Free energy of the Ising model with couplings of both signs on the hyperkagome lattice with two types of bond

The infinite hyperkagome lattice has sites A to F in each cell (x,y,z). With a bare letter meaning cell 0, the bonds of type 1 are the translates of A–B(1,0,0), A–D, B–C, B–E, B–F(−1,0,−1), C–D, D–E(0,−1,0) and D–F; those of type 2 are the translates of A–C, A–F(0,0,−1), C–E and E–F(0,1,0). Each site has a spin + or −, and δᵢⱼ is 1 for equal spins and 0 otherwise. The Boltzmann weight has a factor (1/2)^δᵢⱼ for each bond of type 1 and (4/3)^δᵢⱼ for each bond of type 2. Up to a shift of the energy's zero, that is H = −ΣJσᵢσⱼ with βJ₁ = −0.347 and βJ₂ = 0.144. Z sums these weights on a box of N sites with free boundaries. Bound p = lim (ln Z)/N, which is −βf per site.

Bounds are rounded outwards (lower ones down, upper ones up). Gaps and percentages come from the printed numbers.

Give the states +, − independent probabilities (3/4, 1/4) on A, C, E and F; (1/5, 4/5) on B and D. By Gibbs–Bogoliubov, p is at least any state's entropy plus its mean log weight, here 0.5417 + (7/15) ln(1/2) + (5/12) ln(4/3), so p ≥ 0.3380.

Order the sites by z, then y, then x, then letter, and write the weight as a product of one factor W per site, which depends on that site and on a few earlier ones, its shield. Summing over the last site turns its W into a number R(shield), and so on backwards, so each site multiplies Z by between min R and max R. Moving a positive factor from some sites in one W to their translates in another leaves p unchanged, and can make R more even. Each site is numbered 0, and its shield 1, 2, … is the first k of its list, but always includes those before the semicolon, with which it interacts.
A: F(0,0,−1); E(0,−1,0), A(−1,0,0), F(−1,0,−1), E(1,−1,0), F(1,0,−1), F(1,1,−1), F(0,1,−1), F(−1,1,−1), F(−1,0,0)
B: A(−1,0,0), F(−1,0,−1); A, E(0,−1,0), F(0,1,−1), F(−1,1,−1), E(−1,0,0), F(−1,0,0), F(0,2,−1), F(1,1,−1)
C: B, A; E(0,−1,0), F(0,1,−1), F(−1,1,−1), F(−1,0,0), F(−1,−1,0), E(−1,0,0), F(0,−1,0), E(1,−1,0)
D: C, A, E(0,−1,0); F(−1,0,0), F(−1,−1,0), F(0,−1,0), E(1,−1,0), F(1,−1,0), F(1,0,−1), F(−2,0,0)
E: C, B; F(0,1,−1), F(−1,1,−1), E(−1,0,0), F(0,2,−1), F(−1,0,0), F(1,1,−1), F(−1,2,−1), F(1,2,−1)
F: D, E(0,−1,0); F(−1,0,0), F(−1,−1,0), F(0,−1,0), E(1,−1,0), E, F(1,−1,0), F(1,0,−1), F(−2,0,0)
Shield states are listed up to reversing all spins.

With nothing moved, only the sites that interact with site 0 matter.
A: W = (4/3)^δ₀₁, and R = 4/3 + 1 = 7/3 always.
B: W = (1/2)^(δ₀₁ + δ₀₂), so R(++) = 1/4 + 1 = 5/4, R(+−) = 2×1/2 = 1.
C: W = (1/2)^δ₀₁ · (4/3)^δ₀₂, so R(++) = 2/3 + 1 = 5/3, R(+−) = 1/2 + 4/3 = 11/6.
D: W = (1/2)^(δ₀₁ + δ₀₂ + δ₀₃), so R(+++) = 1/8 + 1 = 9/8, R(++−) = R(+−+) = R(+−−) = 1/4 + 1/2 = 3/4.
E: W = (1/2)^δ₀₂ · (4/3)^δ₀₁, so R(++) = 2/3 + 1 = 5/3, R(+−) = 4/3 + 1/2 = 11/6.
F: W = (1/2)^δ₀₁ · (4/3)^δ₀₂, so R(++) = 2/3 + 1 = 5/3, R(+−) = 1/2 + 4/3 = 11/6.
Hence 7/3 × 1 × 5/3 × 3/4 × 5/3 × 5/3 ≤ e^(6p) ≤ 7/3 × 5/4 × 11/6 × 9/8 × 11/6 × 11/6, and 0.348 ≤ p ≤ 0.502.

At k = 1, move factors from 1,2 of B to 0,1 of A; 1,2 of E to 0,1 of C and 1,2 of F to 0,3 of D.
A: W = (4/3)^δ₀₁ · (5/4)^δ₀₁, and R = 5/3 + 1 = 8/3 always.
B: W = (1/2)^(δ₀₁ + δ₀₂) · (4/5)^δ₁₂, and R = 1/5 + 4/5 = 1 always.
C: W = (1/2)^δ₀₁ · (4/3)^δ₀₂ · (9/10)^δ₀₁, so R(++) = 3/5 + 1 = 8/5, R(+−) = 9/20 + 4/3 = 107/60.
D: W = (1/2)^(δ₀₁ + δ₀₂ + δ₀₃) · (9/10)^δ₀₃, so R(+++) = 9/80 + 1 = 89/80, R(++−) = 1/4 + 9/20 = 7/10, R(+−+) = R(+−−) = 9/40 + 1/2 = 29/40.
E: W = (1/2)^δ₀₂ · (4/3)^δ₀₁ · (10/9)^δ₁₂, so R(++) = 20/27 + 10/9 = 50/27, R(+−) = 4/3 + 1/2 = 11/6.
F: W = (1/2)^δ₀₁ · (4/3)^δ₀₂ · (10/9)^δ₁₂, so R(++) = 20/27 + 10/9 = 50/27, R(+−) = 1/2 + 4/3 = 11/6.
Hence 8/3 × 1 × 8/5 × 7/10 × 11/6 × 11/6 ≤ e^(6p) ≤ 8/3 × 1 × 107/60 × 89/80 × 50/27 × 50/27, and 0.384 ≤ p ≤ 0.484.

At k = 3, move factors from 1,2 of A to 3,0 of E; 1,2 of B to 0,1 of A; 1,3 of B to 3,0 of A; 2,3 of C to 0,2 of A; 1,2 of C to 0,3 of B; 2,3 of D to 0,2 of A; 1,2 of D to 0,2 of C; 1,3 of D to 0,3 of C; 1,2 of E to 0,1 of C and 1,2 of F to 0,3 of D.
A: W = (4/3)^δ₀₁ · (16/17)^δ₁₂ · (5/4)^δ₀₁ · (20/19)^δ₀₃ · (22/21)^δ₀₂ · (34/27)^δ₀₂, so R(+++) = 2.178 + 0.941 = 3.119, R(++−) = 2.069 + 0.991 = 3.060, R(+−+) = 1.7544 + 1.3192 ≈ 3.074, R(+−−) = 1.6667 + 1.3887 ≈ 3.055.
B: W = (1/2)^(δ₀₁ + δ₀₂) · (4/5)^δ₁₂ · (19/20)^δ₁₃ · (21/25)^δ₀₃, so R(+++) = 0.1596 + 0.7600 = 0.9196, R(++−) = 0.2000 + 0.6720 = 0.8720, R(+−+) = 0.3990 + 0.4750 = 0.8740, R(+−−) = 0.5000 + 0.4200 = 0.9200.
C: W = (1/2)^δ₀₁ · (4/3)^δ₀₂ · (21/22)^δ₂₃ · (25/21)^δ₁₂ · (28/23)^δ₀₂ · (34/27)^δ₀₃ · (11/12)^δ₀₁, so R(+++) = 1.065 + 1.136 = 2.201, R(++−) = 0.886 + 1.499 = 2.385, R(+−+) = 0.577 + 1.623 = 2.200, R(+−−) = 0.438 + 1.951 = 2.389.
D: W = (1/2)^(δ₀₁ + δ₀₂ + δ₀₃) · (27/34)^(δ₁₃ + δ₂₃) · (23/28)^δ₁₂ · (10/11)^δ₀₃, so R(+++) = 0.0589 + 0.5180 = 0.5769, R(++−) = 0.20536 + 0.37338 ≈ 0.5787, R(+−+) = R(+−−) = 0.18048 + 0.39706 ≈ 0.5775.
E: W = (1/2)^δ₀₂ · (4/3)^δ₀₁ · (17/16)^δ₀₃ · (12/11)^δ₁₂, so R(+++) = 17/22 + 12/11 = 41/22, R(++−) = 8/11 + 51/44 = 83/44, R(+−+) = 17/12 + 1/2 = 23/12, R(+−−) = 4/3 + 17/32 = 179/96.
F: W = (1/2)^δ₀₁ · (4/3)^δ₀₂ · (11/10)^δ₁₂, and R = 11/15 + 11/10 = 11/6 always.
Hence, rounding outwards, 3.055 × 0.8720 × 2.200 × 0.5768 × 41/22 × 11/6 ≤ e^(6p) ≤ 3.120 × 0.9200 × 2.389 × 0.5788 × 23/12 × 11/6, and 0.407 ≤ p ≤ 0.440.

Next, arbitrary moved factors are optimized for each side separately, the lower one by a local search. The upper bound is then the Markov entropy decomposition, which replaces the entropy per site by that of a site given its shield. Gaps are relative to Δ = p − 0.3269, the gain over uniformly random states, which is 0.0960 at the midpoint of the best bounds.
k | shield states | p ≥ | p ≤ | gap/Δ | time
1 | 13 | 0.390 | 0.465 | 78% | 0.1 s
2 | 14 | 0.393 | 0.457 | 67% | 0.1 s
3 | 24 | 0.410 | 0.436 | 27% | 0.2 s
4 | 48 | 0.418 | 0.429 | 11% | 0.2 s
6 | 192 | 0.4215 | 0.4245 | 3.1% | 0.4 s
8 | 768 | 0.4221 | 0.4237 | 1.7% | 2 s
10 | 3,072 | 0.42245 | 0.42335 | 0.94% | 16 s

The Bethe approximation, 0.4123, lies 11% of Δ below the best lower bound. At k = 6, the upper bound is 0.502 with nothing moved, no better with one-site factors, 0.4246 with pairs, no better with triples and 0.4245 with four-site factors, as with all factors.

The local distribution that attains the k = 10 upper bound has, uncertified, ⟨δᵢⱼ⟩ = 0.309 on type 1 and ⟨δᵢⱼ⟩ = 0.629 on type 2, against 0.350 and 0.625 in the product state. With the weight (4/3)^(δᵢⱼ) changed to w^(δᵢⱼ), the bounds on p are these.
w | product state ≥ | k = 6 ≥ | k = 6 ≤
11/10 | 0.263 | 0.3450 | 0.3464
6/5 | 0.295 | 0.3789 | 0.3809
5/4 | 0.311 | 0.3952 | 0.3976
4/3 | 0.338 | 0.4215 | 0.4245
3/2 | 0.390 | 0.4710 | 0.4756
5/3 | 0.441 | 0.5169 | 0.5234
5/2 | 0.665 | 0.707 | 0.726